The mixture A₅B₄ in a one-dimensional trap, with contact forces

Five bosons A of mass 2 and four bosons B of mass 1 move in ℝ, each with p²/2m + ½mx² (ħ = ω = 1). A pair at distance r has V = −0.25δ(r) for AA, V = −δ(r) for AB and V = −0.5δ(r) for BB. E is the ground-state energy.

Bounds, including those on the pairs' levels, are rounded outwards (lower ones down, upper ones up). The gap and percentages come from the printed numbers.

The total mass is 10 + 4 = 14. Post's identity makes H − 1/2 a sum of pair terms ½wp² + ½kr² + V, with k = mm′/14 and w = (m + m′)²/(14mm′). For gδ(r) the lowest level is η√(wk), where 2Γ(¾ − η/2)/Γ(¼ − η/2) = −γ and γ = g/(w³k)^¼.
pair | number | k | w | √(wk) | γ | η | level ≥
AA | 10 | 2/7 | 2/7 | 0.2857 | −0.8750 | −0.2012 | −0.0575
AB | 20 | 1/7 | 9/28 | 0.214286 | −3.81031738 | −7.242177 | −1.5519
BB | 6 | 1/14 | 2/7 | 0.142857 | −2.474874 | −3.023277 | −0.4319
So E ≥ 0.5 − 10 × 0.0575 − 20 × 1.5519 − 6 × 0.4319 = −33.7044.

The internal kinetic energy of A₅ and B₄ can be reshared, since any normalized mix of pᵢ − P/N, pⱼ − P′/N′ and two species' relative momentum is conjugate to r, with P and P′ their total momenta. A share s from N bosons of total mass M gives like pairs w = 4s/M, and n unlike pairs √w = Σ√(s(N − 1)²/Mn) + √((M + M′)²/14MM′n). A gives 0.27 (was 5/7) to AA and 0.73 (was 2/7) to AB; B gives 0.76 (was 5/7) to AB and 0.24 (was 2/7) to BB (20 ms to optimize).
pair | w, rounded down | √(wk) | γ | η | level ≥
AA | 0.27 × 2/5 ≥ 0.10800 | 0.17566 | −1.815053 | −1.57916 | −0.2774
AB | [√(0.73 × 2/25) + √(0.76 × 9/80) + √(7/400)]² ≥ 0.44402 | 0.25186 | −2.990354 | −4.44371 | −1.1192
BB | 0.24 × 1 ≥ 0.24000 | 0.13093 | −2.820614 | −3.94728 | −0.5169
Now E ≥ 0.5 − 10 × 0.2774 − 20 × 1.1192 − 6 × 0.5169 = −27.7594.

From above take exp(−½Σar²), with a = 1.6 for AA, 1.7 for AB and 0.74 for BB. A pair has ⟨r²⟩ = (1/2)R and ⟨δ⟩ = 1/√(πR), where R is its resistance in a network of conductances a. Modes within A have stiffness 5 × 1.6 + 4 × 1.7 = 14.8 and within B have stiffness 5 × 1.7 + 4 × 0.74 = 11.46. Energies are rounded up.
pair | R | (1/4)a(1/m + 1/m′) | (1/4)kR | ⟨V⟩ | all such pairs
AA | 2/14.8 ≈ 0.13514 | 0.4000 | 0.0097 | −0.3836 | 0.2610
AB | (4/5)/14.8 + (3/4)/11.46 + 1/34.00 ≈ 0.14891 | 0.6375 | 0.0054 | −1.4620 | −16.3820
BB | 2/11.46 ≈ 0.17452 | 0.3700 | 0.0032 | −0.6752 | −1.8120
With the centre of mass, E ≤ −17.4330.

So −27.7594 ≤ E ≤ −17.4330. The gap 10.3264 is 28% of the trial state's Σ|⟨V⟩| = 37.1, and resharing closed 37% of Post's. Gaussians of the unrounded widths overshoot the reshared levels by totals of 1.0330 for AA, 8.1609 for AB and 1.1322 for BB, leaving 0.0003 for the trial state's extra kinetic energy and rounding.

Changing only AB gives:
V for AB | A's share to AB | Post | reshared | upper
δ(r) | 0.24 | 2.659 | 3.623 | 9.035
−0.5δ(r) | 0.55 | −10.177 | −9.343 | −5.614
−2δ(r) | 0.85 | −127.095 | −90.660 | −57.512